Electrons at fillings 2/9, 2/5 and 5/7 of the n = 1 Landau level, with Rytova–Keldysh screening

Spin-polarized electrons on the infinite plane are confined to the n = 1 Landau level, with ν particles per flux quantum. Lengths are in magnetic lengths ℓ, and energies in e²/ℓ. The sheet is polarizable, with screening length 0.6. The pair potential is v(r) = ∫₀^∞ exp(−z) dz/√(r² + 0.36z²), with transform v̂(k) = 2π/(k(1 + 0.6k)). The level's form factor is F = 1 − (1/2)x, with x = k². We bound ε, the least interaction energy per particle less the uniform mean field, in this projected model.

Bounds are rounded outwards: lower ones and their terms down, and upper ones (the trial states' energies) up. Gaps and percentages come from the printed numbers.

The guiding centres Rⱼ have a structure factor s = ⟨|Σⱼ exp(ik·Rⱼ)|²⟩/N ≥ 0, averaged over angles and without the mean density's peak. Write x = k² and [f] = ∫s f exp(−x/2) dx. A particle has on average aₘ = 2ν − 2(−1)ᵐ + [Lₘ] ≥ 0 partners of relative angular momentum m, with Laguerre's Lₘ(x). The statistics make aₘ = 0 for even m. Pairs of holes can't be negative in number either, so aₘ ≥ 8 − 4/ν for odd m. With U = (1 − (1/2)x)² v̂/(4π), ε = ε₀ + [U]/2, where ε₀ = −½∫U exp(−x/2) dx = −0.32633, rounded down. Since s ≥ 0, any W ≤ U has [W] ≤ [U]. A certificate is a W whose moment the constraints bound from below. Interval arithmetic proves each inequality for all x > 0.

Those are the pair constraints. For three-fermion operators O, ⟨O†O + OO†⟩ ≥ 0 gives matrix conditions on the same unknowns. T2 is for a pair with odd m and a hole with angular momentum j about it, up to some m + j. Its diagonal is aₘ/4 + [ψ] ≥ 1, where ψ = 2(i!/(i + l)!) xˡ Lᵢ⁽ˡ⁾(x)² exp(−x/2), i = min(m, j) and l = |m − j|. T1 is for three particles, up to some total angular momentum, and starts with 3a₁ + a₃ ≥ 16 − 16/(3ν).

ν = 2/9.
W = 0.068L₀ + 0.018L₁ + 0.0466L₂ + 0.0118L₃ = 0.1444 − 0.1466x + 0.082x²/2 − 0.0118x³/6 ≤ U

x | 0.5 | 1 | 1.9 | 4 | 7.7 | 10 | 15
U | 0.2793 | 0.0781 | 0.0005 | 0.1136 | 0.5492 | 0.8731 | 1.641
W | 0.0811 | 0.0368 | 0.0004 | 0.0881 | 0.5486 | 0.8117 | 0.5329

So [W] = 0.1696 − 0.2888ν + 0.018a₁ + 0.0118a₃, and ε ≥ −0.32633 + 0.05271 = −0.27362.

ν = 2/5. Use T2 for m = 1 and j = 2, with ψ = x(2 − x)² exp(−x/2). The optimum with pair constraints alone violates it, with a₁/4 + [ψ] = 0.706.
W = 0.0381L₀ + 0.006925L₁ + 0.0304L₂ + 0.0033L₃ + 0.0229ψ = 0.078725 − 0.077625x + 0.0403x²/2 − 0.0033x³/6 + 0.0229ψ ≤ U

x | 0.5 | 1 | 1.9 | 4 | 6.7 | 13
U | 0.2793 | 0.0781 | 0.0005 | 0.1136 | 0.4178 | 1.326
W | 0.0649 | 0.0346 | 0.0004 | 0.1050 | 0.4167 | 1.321

So [W] ≥ 0.07753 + 0.0029a₃ + 0.0229(a₁/4 + [ψ] − 1) + 0.0004(3a₁ + a₃ − 8/3), and ε ≥ −0.32633 + 0.03876 = −0.28757.

ν = 5/7.
W = 0.0632L₀ + 0.0131L₁ + 0.0474L₂ + 0.0132L₃ + 0.003L₄ + 0.0004L₅ = 0.1403 − 0.1615x + 0.109x²/2 − 0.0292x³/6 + 0.005x⁴/24 − 0.0004x⁵/120 ≤ U

x | 0.5 | 1 | 2.2 | 4 | 7.8 | 10 | 15 | 20.1
U | 0.2793 | 0.0781 | 0.0018 | 0.1136 | 0.5627 | 0.8731 | 1.641 | 2.475
W | 0.0726 | 0.0286 | 0.0017 | 0.1048 | 0.5618 | 0.8586 | 1.571 | 2.461

So [W] ≥ 0.03745 + 0.0131(a₁ − 12/5) + 0.0132(a₃ − 12/5) + 0.0004(a₅ − 12/5), and ε ≥ −0.32633 + 0.01872 = −0.30761.

Upper bounds come from Hartree–Fock states. Uniform occupation gives νε₀, and each density wave adds its direct energy less its exchange.

State | ν = 2/9 | ν = 2/5 | ν = 5/7
uniform occupation | −0.0725 | −0.1305 | −0.2330
stripes | −0.2188 (period 5.4) | −0.2534 (period 5.1) | −0.2893 (period 5.2)
triangular Wigner crystal | −0.2463 | −0.2577 | −0.2966 (of holes)
triangular crystal of 2-particle bubbles | −0.2133 | −0.2615 | −0.2914 (of holes)
triangular crystal of 3-particle bubbles | – | −0.2478 | −0.2771 (of holes)

Optimized lower bounds follow, first from the pair constraints up to a given m, and last with one group of them left out.

Constraints | ν = 2/9 | ν = 2/5 | ν = 5/7 | Time
s ≥ 0 alone | −0.3264 | −0.3264 | −0.3264 | –
m ≤ 1 | −0.3264 | −0.3264 | −0.3264 | 0.04 s
m ≤ 3 | −0.2736 | −0.2906 | −0.3082 | 0.05 s
m ≤ 5 | −0.2670 | −0.2903 | −0.3076 | 0.06 s
m ≤ 7 | −0.2665 | −0.2900 | −0.3073 | 0.06 s
m ≤ 11 | −0.2663 | −0.2899 | −0.3072 | 0.1 s
m ≤ 15 | −0.2661 | −0.2899 | −0.3071 | 0.1 s
m ≤ 19 | −0.2659 | −0.2899 | −0.3071 | 0.1 s
pairs and T1 to 15 | −0.2659 | −0.2881 | −0.3071 | 0.3 s
pairs and T2 to 4 | −0.2659 | −0.2873 | −0.3071 | 0.2 s
pairs and T2 to 10 | −0.2652 | −0.2824 | −0.3054 | 0.5 s
pairs and T1 to 15 and T2 to 16 | −0.2627 | −0.2799 | −0.3041 | 1.6 s
m ≤ 19 without the statistics' zeros | −0.2662 | −0.2901 | −0.3074 | –
m ≤ 19 without aₘ ≥ 0 | −0.2833 | −0.2931 | −0.3071 | –
m ≤ 19 without hole pairs | – | – | −0.3105 | –

With gaps relative to the best trial state's gain over uniform occupation:
At ν = 2/9, −0.2627 ≤ ε ≤ −0.2463 (9.4%); T1 and T2 close 16% of the gap that pairs leave.
At ν = 2/5, −0.2799 ≤ ε ≤ −0.2615 (14%); T1 and T2 close 35% of the gap that pairs leave.
At ν = 5/7, −0.3041 ≤ ε ≤ −0.2966 (12%); T1 and T2 close 29% of the gap that pairs leave.

The first amplitudes at the relaxations' optima are uncertified, and 0 means under 0.0005.

m | 1 | 3 | 5 | 7
pseudopotential Vₘ | 0.384 | 0.295 | 0.226 | 0.190
ν = 2/9: aₘ with pair constraints | 0 | 0 | 0 | 3.39
with T1 and T2 | 0 | 0 | 1.16 | 0.89
in the best trial state | 0.03 | 0.31 | 1.03 | 1.64
ν = 2/5: aₘ with pair constraints | 0.64 | 0 | 5.14 | 1.74
with T1 and T2 | 0.97 | 0.36 | 2.94 | 1.75
in the best trial state | 1.14 | 0.86 | 1.67 | 2.07
ν = 5/7: aₘ with pair constraints | 2.40 | 2.40 | 3.49 | 3.83
with T1 and T2 | 2.50 | 2.40 | 3.46 | 2.88
in the best trial state | 2.45 | 2.76 | 3.12 | 3.10